Second-order perturbation theory made rigorous: a lower bound on the ⁵S° energy of As²⁹⁺

In As²⁹⁺, N = 4 electrons move around a fixed nucleus of charge Z = 33. In atomic units their nonrelativistic Hamiltonian is H = Σ h_i + Σ 1/r_ij, with h = −½∇² − Z/r and the second sum over the 6 pairs. We bound E, the lowest energy with total spin S = 2, orbital angular momentum L = 0 and odd parity, in the continuum and not just in a basis set. H conserves those and the z components of S and L, so we fix them all. States and levels of H always mean those of this sector. Working is shown rounded, but the final bounds have been verified in interval arithmetic from the exact integrals. Bounds on E are rounded outwards, and the windows between them come from the printed numbers. Some other working uses unrounded values, so its last digits may not match, and a number printed as zero may only be small.

Shells and pairs
The levels of h are −Z²/2n², which is −544.5 for the K shell (1s) and −136.125 for the L shell (2s and 2p). Call everything orthogonal to them external, or X. There h ≥ −Z²/18 = −60.50. All the spins are parallel, so the K shell holds at most one electron. The lowest occupation of the shells is KL³, with a one-electron energy of −(7/8)Z² = −952.875. Its only ⁵S° term comes from the configuration 1s 2p³. Call it Φ. Here are the hydrogenic pair states ψ, with the mean number of pairs that Φ has in each. The last column is the squared norm of the part of ψ/r₁₂ in which both electrons are external.
pair | number | ⟨r₁₂⟩ | ⟨1/r₁₂⟩ | both external
1s2s ³S | 0 | 0.1897 | 6.202 | –
1s2p ³P° | 3 | 0.1631 | 7.449 | 4.77
2s2p ³P° | 0 | 0.2699 | 4.383 | –
2p² ³P | 3 | 0.2188 | 5.414 | 3.93

The upper bound
Summed over the pairs, the repulsion is 3·7.449 + 3·5.414 = 38.59, so the hydrogenic state has the energy −914.29. With Z − q in place of Z in its orbitals, it has −(7/8)(Z² − q²) + 1.169(Z − q). That is least at q = 0.668, and gives E ≤ −914.67. Hydrogenic orbitals with the separate charges 32.9 for 1s and 31.6 for 2p give E ≤ −915.01.

Floors under the other states
Bazley's inequality says that 1/r₁₂ ≥ Π(Π r₁₂ Π)⁻¹Π for any projector Π on pair states. For each pair we may choose Π according to where the other electrons are, since that commutes with everything that acts on the pair. Take Π to project on the KL or LL pair states, whichever makes the number of K electrons 1, and Π = 0 if neither does. The resulting Hamiltonian conserves the occupation of the shells. With one K electron, each pair within the K and L shells keeps a repulsion of 1/⟨r₁₂⟩. All other pairs keep nothing.

In KL²X, the K and L electrons must have spin 3/2. Of such terms, 1s 2s 2p ⁴P° keeps the least repulsion, 5.270 + 6.132 + 3.705 = 15.11. In the same way, each other occupation that occurs in the sector has a floor under its energy.
occupation | one-electron energy ≥ | lowest term | repulsion kept | floor
KL²X | −877.25 | 1s 2s 2p ⁴P° | 15.11 | −862.14
KLX² | −801.62 | 1s 2s ³S | 5.27 | −796.35
L⁴ | −544.50 | – | 0 | −544.50
L³X | −468.88 | – | 0 | −468.88
L²X² | −393.25 | – | 0 | −393.25
Of the remaining occupations that symmetry doesn't rule out, KX³ has the lowest floor, −726.00.
Φ itself keeps a repulsion of 32.11, for an energy of −920.76. So far, then, E ≥ −920.77.

Treating Φ exactly
We needn't give up any repulsion in Φ. Let μ = ⟨Φ|H|Φ⟩ = −914.29, and let R = (H − μ)Φ be the residual. Divide the states orthogonal to Φ into parts, such that H is at least the operator that equals μ + g_c on part c, and let w_c be the squared norm of R in that part. For a state aΦ + Σ χ_c, completing the square in each χ_c gives
⟨H − μ + x⟩ ≥ x|a|² + Σ [2 Re(a⟨χ_c|R⟩) + (x + g_c)|χ_c|²] ≥ [x − Σ w_c/(x + g_c)]|a|².
So E ≥ μ − x whenever every x + g_c is positive and x ≥ Σ w_c/(x + g_c). This is the Feshbach–Schur, or Löwdin, bound. Each gap g_c is a floor less μ.

Since Φ is an eigenstate of Σ h_i, R is just the part of (Σ 1/r_ij)Φ that is orthogonal to Φ. Its weight in KL²X can be estimated from the spherical mean Y(r) of the potential that an outer electron feels from the others. The external part of Y times its orbital has a squared norm of ⟨Y²⟩ less the part within K and L, which is 441.1 − 400.0 = 41.1 for 2p. That adds up to 123 over the outer electrons, and with exchange and the other moves it is 85.0. Its whole squared norm is the variance σ² = 121, and the lowest gap is g = 52.14. Temple's inequality would give x = σ²/g = 2.33. Our inequality with a single part needs x(x + 52.14) = 121, or x = 2.23. But not all of R lies at the lowest floor. With one part for each occupation, x = 1.73:
part | weight w | gap g | w/(x + g)
KL²X | 85.0 | 52.14 | 1.58
KLX² | 11.8 | 117.9 | 0.10
L⁴ | 4.51 | 369.8 | 0.01
L³X | 5.73 | 445.4 | 0.01
L²X² | 14.3 | 521.0 | 0.03

Step 1
We can divide a part further by the hydrogenic shell n of its external electrons, counting the continuum as n = ∞. Beyond shell n, each has h ≥ −Z²/2(n + 1)². At each step we try separating the next shell wherever we can, as far as n = 4 for one external electron and n = 3 for two.

The Hamiltonian H′ behind the floors discards D = H − H′ ≥ 0, whose mean in Φ is Δ = 38.59 − 32.11 = 6.48. With P = |Φ⟩⟨Φ|, our bound amounts to dropping (1 − P)D(1 − P). If we drop (1 − τP)D(1 − τP) instead, R is multiplied by τ, and Φ loses (1 − τ)²Δ. Writing s = Σ w_c/(x + g_c), the condition becomes x ≥ (1 − τ)²Δ + τ²s, which at the best τ is x ≥ sΔ/(s + Δ).

try | x falls by
separate n = 3 in KL²X | 0.32
separate n = 3 in KLX² | 0.02
separate n = 3 in L³X | 0.00
separate n = 3 in L²X² | 0.00
use the discarded repulsion | 0.36
So we use the discarded repulsion. Then x = 1.37, with s = 1.74.

Step 2
try | x falls by
separate n = 3 in KL²X | 0.21
separate n = 3 in KLX² | 0.01
separate n = 3 in L³X | 0.00
separate n = 3 in L²X² | 0.00
So we separate n = 3 in KL²X. Then x = 1.16, with:
part | weight w | gap g | w/(x + g)
KL²X with n = 3 for X | 31.9 | 52.14 | 0.60
KL²X with n ≥ 4 for X | 53.2 | 78.61 | 0.67

Step 3
The floors don't need any repulsion in Φ. So where Π would put a pair's electron back in the L shell to make KL³, we can instead project on pairs with that electron in shell n = 3. The largest eigenvalue of r₁₂ is under 13.62/Z with a K partner and 16.81/Z with an L partner, so that shell's floor in KL²X rises by 33(1/13.62 + 2/16.81) = 6.35. But Φ then keeps no repulsion, so Δ grows to 38.59.

try | x falls by
separate n = 4 in KL²X | 0.05
separate n = 3 in KLX² | 0.01
separate n = 3 in L³X | 0.00
separate n = 3 in L²X² | 0.00
let the n = 3 electron of KL²X feel the repulsion | −0.14
So we separate n = 4 in KL²X. Then x = 1.11, with:
part | weight w | gap g | w/(x + g)
KL²X with n = 4 for X | 8.76 | 78.61 | 0.11
KL²X with n ≥ 5 for X | 44.4 | 90.86 | 0.48

Step 4
try | x falls by
separate n = 3 in KLX² | 0.01
separate n = 3 in L³X | 0.00
separate n = 3 in L²X² | 0.00
let the n = 3 electron of KL²X feel the repulsion | −0.12
We keep a try only if it lowers x by at least 0.02, before rounding. Here none does, so we stop.

The proof
Take x = 1.12. The lowest gap of any state is 52.14, so every x + g_c is positive, and Σ w_c/(x + g_c) = 31.872/53.263 + 8.7590/79.732 + 44.399/91.983 + 11.785/119.05 + 4.5112/370.91 + 5.7323/446.53 + 14.316/522.16 = 1.342. With Δ = 6.478, that makes sΔ/(s + Δ) = 1.112 ≤ x. So E ≥ μ − 1.12, with μ ≥ −914.29.

Result
−915.41 ≤ E ≤ −915.01. The window of 0.40 is 1.0% of the hydrogenic state's repulsion, where Bazley's inequality alone left 5.76. For comparison, the hydrogenic 1s 2s 2p² ⁵P has a repulsion of 1.069Z, so with q = 0.611 its energy is at most −917.92. That proves that the lowest ⁵S° state lies at least 2.51 above the lowest ⁵P state.